Borromean windows of AABB and its parts, in Morse wells

Particles move in the three-dimensional continuum at zero total momentum, with H = Σkᵢpᵢ² + gΣxᵢⱼ v(rᵢⱼ), p = −i∇ and v(r) = 3 exp(−2r) − exp(−r). Here k = ħ²/2m is 1 for A and 1/5 for B, and x is 1.3 for AA, 1 for AB and 0.27 for BB. Like particles are bosons. For AAB, ABB and AABB, numbered as written, bound the critical g above which H has negative spectrum. Which can be bound while none of their parts is?

Bounds are rounded outwards (lower ones down, upper ones up), which can only narrow a proved window. The table's ratios come from the printed bounds, and are also rounded outwards.

Counting nodes at zero energy shows that p² + gv first binds at g₀ ∈ [3.1332, 3.1333]. So a pair binds at g₀(kᵢ + kⱼ)/x, which is in [4.820, 4.821] for AA, [3.759, 3.760] for AB and [4.641, 4.642] for BB.
If the kinetic energy T is at least Σaᵢⱼpᵢⱼ², with each pᵢⱼ conjugate to rᵢⱼ, then H ≥ 0 for g ≤ g₀ min(a/x). The naive shares (kᵢ + kⱼ)/(number of bodies − 1) drop each pair's overall motion, and Hall and Post's (kᵢ + kⱼ)(mᵢ + mⱼ)/Σm do not. Better still, take a simplex with squared edges Dᵢⱼ, put (Dⱼₗ − Dᵢₗ)/2Dᵢⱼ of each spectator's pₗ into pᵢⱼ, match T whenever pᵢ = −pⱼ and the rest vanish, and tune D until a is nearly proportional to x. Shares and their equations are exact rationals, used unrounded, and decimals of a/x are rounded down. In the other direction, a trial state has negative energy above g = ⟨T⟩/⟨−Σxv⟩.

AAB. For AA and AB, the naive a/x = (10/13, 3/5) gives 1.879, and Hall and Post's (0.4395, 36/35) gives only 1.377. Edges D₁₂ = 36 and D₁₃ = 25 give p₁₂ = (p₁ − p₂)/2 and p₁₃ = (p₁ − p₃)/2 − (11/50)p₂. Matching needs
a₁₂ + (648/625) a₁₃ = 2
(1/4) a₁₂ + (674/625) a₁₃ = 6/5
so T = (713/640) p₁₂² + (875/1024) (p₁₃² + p₂₃²). Now a/x ≥ (0.8569, 0.8544), and nothing binds up to 2.677.

ABB. For AB and BB, the naive a/x = (3/5, 20/27) gives 1.879, and Hall and Post's (0.6545, 1.346) gives 2.050. Edges D₁₂ = 25 and D₂₃ = 17 give p₁₂ = (p₁ − p₂)/2 − (4/25)p₃ and p₂₃ = (p₂ − p₃)/2. Matching needs
1.4356 a₁₂ + (1/4) a₂₃ = 1.2
0.2312 a₁₂ + a₂₃ = 0.4
so T ≈ 0.7984 (p₁₂² + p₁₃²) + 0.2154 p₂₃². Now a/x ≥ (0.7983, 0.7978), and nothing binds up to 2.499.

AABB. For AA, AB and BB, the naive a/x = (20/39, 2/5, 0.4938) gives 1.253, and Hall and Post's (10/39, 3/5, 1.234) gives only 0.803. Edges D₁₂ = 77, D₁₃ = 55 and D₃₄ = 34 give p₁₂ = (p₁ − p₂)/2, p₁₃ = (p₁ − p₃)/2 − (1/5)p₂ − (21/110)p₄ and p₃₄ = (p₃ − p₄)/2. Matching needs
a₁₂ + (49/25) a₁₃ = 2
(1/4) a₁₂ + 1.5674 a₁₃ + (1/4) a₃₄ ≈ 1.2
0.3821 a₁₃ + a₃₄ ≈ 0.4
so T ≈ 0.8023 p₁₂² + 0.6111 (p₁₃² + p₁₄² + p₂₃² + p₂₄²) + 0.1665 p₃₄². Now a/x ≥ (0.6171, 0.6110, 0.6166), and nothing binds up to 1.914.

Sums of correlated Gaussians (their number and time in brackets) give upper bounds. The last column is the critical g relative to the g at which one of the cluster's pairs first binds, so it is at most 1.
cluster | critical g ≥ | ≤, small basis | ≤, large basis | ratio
AAB | 2.677 | 3.261 (8, 0.1 s) | 3.207 (32, 1.8 s) | [0.711, 0.854]
ABB | 2.499 | 3.034 (8, 0.2 s) | 3.002 (32, 1.9 s) | [0.664, 0.799]
AABB | 1.914 | 2.468 (10, 0.9 s) | 2.446 (48, 17 s) | [0.509, 0.651]
AAB is bound with no bound part for 3.207 < g ≤ 3.759. ABB is bound with no bound part for 3.002 < g ≤ 3.759. AABB is bound with no bound part for 2.446 < g ≤ 2.499.